Consistent marginals for a spin-½ chain of period two with XXX, XIZ, XX and YY terms

Each cell n ∈ ℤ has two spins ½, with Pauli matrices (Xₙ, Yₙ, Zₙ) and (X′ₙ, Y′ₙ, Z′ₙ), and

H = Σₙ [X′ₙXₙ₊₁X′ₙ₊₁ + 0.25 (XₙZₙ₊₁ + XₙX′ₙ) + 1.5 YₙY′ₙ].

Bound the ground-state energy per cell, e, by requiring a cluster's density matrix to look translation invariant.

Gaps and percentages come from the printed, rounded numbers.

On the consecutive sites 1, 1′, 2, 2′, 3, 3′ (written 1…3′), sharing each term equally among its copies gives

K = (1/2) (X′₁X₂X′₂ + X′₂X₃X′₃ + Y₁Y′₁ + Y₂Y′₂ + Y₃Y′₃) + (1/8) (X₁Z₂ + X₂Z₃) + (1/12) (X₁X′₁ + X₂X′₂ + X₃X′₃),

whose translates add up to H. The lowest of the 64 levels of K is −2.17774. So e ≥ −2.1778 (bounds are verified and rounded outwards). Averaged over translations, the true state has the same reduced density matrix (marginal) on sites 1…2′ and on 2…3′, and minimizing ⟨K⟩ under that condition raises the bound to −2.063021. To see what matters, each row below requires one more operator to have the same mean on all its copies in the cluster. Each was picked for its gain and simplicity, from up to 13 tried at that step.

operator | copies' means in the previous optimal density matrix | e ≥ | part of the full gain so far
YₙY′ₙ | −0.70, −0.70, −1.00 | −2.0660 | 97%
XₙX′ₙ | −1.000, −0.996, −0.992 | −2.0652 | 98%

The multipliers of these conditions add terms that cancel between translates. Rounded, they give the certificate

K′ = 0.5 X′₁X₂X′₂ + 0.5 X′₂X₃X′₃ + 0.125 X₁Z₂ + 0.125 X₂Z₃ + 0.25 X₃X′₃ + 0.75 Y₁Y′₁ + 0.75 Y₂Y′₂.

The lowest of the 64 levels of K′ is −2.0652. So e ≥ −2.0652. The full −2.063021 uses all the conditions, in a separate certificate.

Matrix-product states of bond dimension χ give e ≤ −2.063002 (χ = 2) and −2.063020 (χ = 4 to 32). The best product state found has −1.500000, so the correlation energy is about 0.563020. The table's three lower bounds impose no condition, equal means for the terms of H, and equal marginals. The gap from the third to −2.063020 is given relative to the correlation energy.

best cluster tried of each length | states | no condition | terms of H | marginals | gap | time
1…2′ | 16 | −2.265 | −2.0680 | −2.06357 | 0.098% | 0.03 s
1′…3′ | 32 | −2.419 | −2.0680 | −2.063028 | 0.0014% | 0.03 s
1…3′ | 64 | −2.1778 | −2.0646 | −2.063021 | 0.00018% | 0.06 s

Hence −2.063021 ≤ e ≤ −2.063020. The lower bound comes from the marginals on sites 1…3′, by a separate certificate that is not printed. On sites 1…3′, operators outside H close 99.9% of the gap left at −2.0646.

uncertified mean | optimum on 6 spins | trial state
X′ₙXₙ₊₁X′ₙ₊₁ | −0.555 | −0.555
XₙZₙ₊₁ | −0.082 | −0.082
XₙX′ₙ | −0.996 | −0.996
YₙY′ₙ | −0.826 | −0.826

With coefficient g on O = YₙY′ₙ, equal marginals within sites 1…3′ and freshly optimized trial states with χ ≤ 16 give:

g | e ≥ | e ≤ | product state | gap | ⟨O⟩ at the optimum | in the trial state
0.375 | −1.339888 | −1.339887 | −1.273876 | 0.0015% | −0.340 | −0.340
0.75 | −1.517178 | −1.517177 | −1.273876 | 0.00041% | −0.588 | −0.588
1.5 | −2.063021 | −2.063020 | −1.500000 | 0.00018% | −0.826 | −0.826
2.25 | −2.719143 | −2.719142 | −2.250000 | 0.00021% | −0.911 | −0.911
3 | −3.417465 | −3.417464 | −3.000000 | 0.00024% | −0.947 | −0.947